Is there a gap in a chain of 4 species with biased exchange?

Each site of an infinite chain has the states |0⟩, |1⟩, |2⟩, |3⟩, and H = Σhᵢ, where hᵢ acts on 2 consecutive sites as P₁ + P₂ + P₃ + P₄ + P₅ + P₆, with orthogonal projectors on
P₁: |01⟩ − 2|10⟩
P₂: |02⟩ − 2|20⟩
P₃: 2|03⟩ − 3|30⟩
P₄: |12⟩ − 2|21⟩
P₅: |13⟩ − 2|31⟩
P₆: |23⟩ − 4|32⟩
Bound Δ, the infimum of the positive spectrum over all finite defects and domain walls between zero-energy states.

All bounds are rounded outwards (lower ones down, upper ones up). The factor after “at least” comes from the printed bounds, and is rounded down.

The moves conserve the counts N(1), N(2) and N(3). Up to period 3, the repeating patterns on which no term acts are 0, 1, 2 and 3.

Upper bounds. H maps a finite defect in such patterns only to other shapes and positions of it, and any positive level among these is at least Δ (z is the Bloch phase per step, tried at ±1). A search of hundreds of defects for low levels gave these examples:
- …222 3 222… only hops, in steps of 1. On it 17H = 17 − 4z − 4z⁻¹. At z = 1 this is 9/17.
- …000 1 000… only hops, in steps of 1. On it 5H = 5 − 2z − 2z⁻¹. At z = 1 this is 1/5.
- …000 3 000… only hops, in steps of 1. On it 13H = 13 − 6z − 6z⁻¹. At z = 1 this is 1/13.

On 3 sites, h₁+h₂ splits the strings on which it acts into connected classes:
001 010 100 (and 7 more with this spectrum): [[1,−2,0], [−2,5,−2], [0,−2,4]]/5, eigenvalues 0, 3/5, 7/5
003 030 300 (and 1 more with this spectrum): [[4,−6,0], [−6,13,−6], [0,−6,9]]/13, eigenvalues 0, 7/13, 19/13
012 021 102 120 201 210 (and 1 more with this spectrum): [[2,−2,−2,0,0,0], [−2,5,0,0,−2,0], [−2,0,5,−2,0,0], [0,0,−2,5,0,−2], [0,−2,0,0,5,−2], [0,0,0,−2,−2,8]]/5, eigenvalues 0, 3/5 (×2), 7/5 (×2), 2
013 031 103 130 301 310: [[26,−26,−26,0,0,0], [−26,72,0,0,−30,0], [−26,0,72,−30,0,0], [0,0,−30,58,0,−26], [0,−30,0,0,58,−26], [0,0,0,−26,−26,104]]/65, characteristic polynomial x(x − 2)(325x² − 650x + 252)², eigenvalues 0, (65 − √949)/65 (×2), (65 + √949)/65 (×2), 2
023 032 203 230 302 320: [[286,−260,−442,0,0,0], [−260,1380,0,0,−510,0], [−442,0,1224,−510,0,0], [0,0,−510,830,0,−260], [0,−510,0,0,986,−442], [0,0,0,−260,−442,1924]]/1105, characteristic polynomial x(x − 2)(221x² − 442x + 168)², eigenvalues 0, 0.510 (×2), 1.49 (×2), 2
223 232 322 (and 1 more with this spectrum): [[1,−4,0], [−4,17,−4], [0,−4,16]]/17, eigenvalues 0, 13/17, 21/17

Lower bounds. Let εₘ be the least nonzero level of m consecutive terms with open ends. Terms more than 1 apart commute, so their products are ≥ 0, and ‖h‖ ≤ 1. Squaring the block and adding its translates, as Knabe did, then gives Δ ≥ (mεₘ − 1)/(m − 1). Gosset and Mozgunov's weights j(m + 1 − j) on the terms give (35/32)(ε₅ − 1/7) at m = 5. A semidefinite program also finds a γ for which H² − γH splits into positive m-term pieces and positive distant products, so Δ ≥ γ.
m | largest matrix | εₘ ≥ | in the class of | Knabe | Gosset–Mozgunov | unknowns in the program | γ | seconds
2 | 6 | 0.5102 | 023 | 0.0204 | 0.0204 | 6 | 0.0769230 | 0.03
3 | 24 | 0.3232 | 0023 | none | 0.0322 | – | not run | 0.01
4 | 60 | 0.2352 | 00023 | none | 0.0419 | – | not run | 0.04
5 | 180 | 0.1874 | 000023 | none | 0.0487 | – | not run | 0.2

A short certificate, checked exactly, is M = {h₁,h₂} + ΣᵢΣ_P aᵢ(P) Pᵢ ≥ 0, where h = ΣP:
projector | a₁, a₂ | 1 − Σa
P₁, P₂ | 2/3, 10/39 | 1/13
P₃ | 6/13, 6/13 | 1/13
P₄ | 1/2, 11/26 | 1/13
P₅, P₆ | 1/3, 23/39 | 1/13
The anticommutators have total weight 1 at distance 1, as in H², and farther terms commute and have products ≥ 0. So the translates of M add up to at most H² − (1/13)H, and Δ ≥ 1/13. On each class of connected states on which a term acts, M is
001 010 100 (and 3 more with this spectrum): [[50,−178,156], [−178,642,−572], [156,−572,520]]/975, characteristic polynomial x(24375x² − 30300x + 224), eigenvalues 0, 0.00744, 1.24
003 030 300 (and 1 more with this spectrum): [[24,−60,36], [−60,150,−90], [36,−90,54]]/169, eigenvalues 0 (×2), 228/169
012 021 102 120 201 210: [[581,−642,−832,312,312,0], [−642,1544,312,0,−1300,312], [−832,312,1764,−980,0,312], [312,0,−980,1219,312,−1638], [312,−1300,0,312,1764,−1448], [0,312,312,−1638,−1448,3676]]/1950, eigenvalues 0, 0.00744, 0.0649, 1.24, 1.29, …
013 031 103 130 301 310: eigenvalues 0, 0.0110, 0.0217, 1.43, 1.47, …
023 032 203 230 302 320: eigenvalues 0, 0.00134, 0.0265, 1.46, 1.55, …
112 121 211 (and 1 more with this spectrum): [[55,−162,104], [−162,493,−338], [104,−338,260]]/650, characteristic polynomial x(32500x² − 40400x + 1407), eigenvalues 0, 0.0359, 1.21
113 131 311 (and 1 more with this spectrum): [[115,−308,156], [−308,837,−442], [156,−442,260]]/975, characteristic polynomial x(24375x² − 30300x + 749), eigenvalues 0, 0.0252, 1.22
123 132 213 231 312 321: eigenvalues 0, 0.0243, 0.0812, 1.21, 1.31, …
223 232 322 (and 1 more with this spectrum): [[391,−1720,624], [−1720,7725,−3380], [624,−3380,3536]]/11271, eigenvalues 0, 0.151, 0.883

The certificate meets the last defect's level, so Δ = 1/13 exactly. The level ε₅ exceeds Δ by a factor of at least 2.4.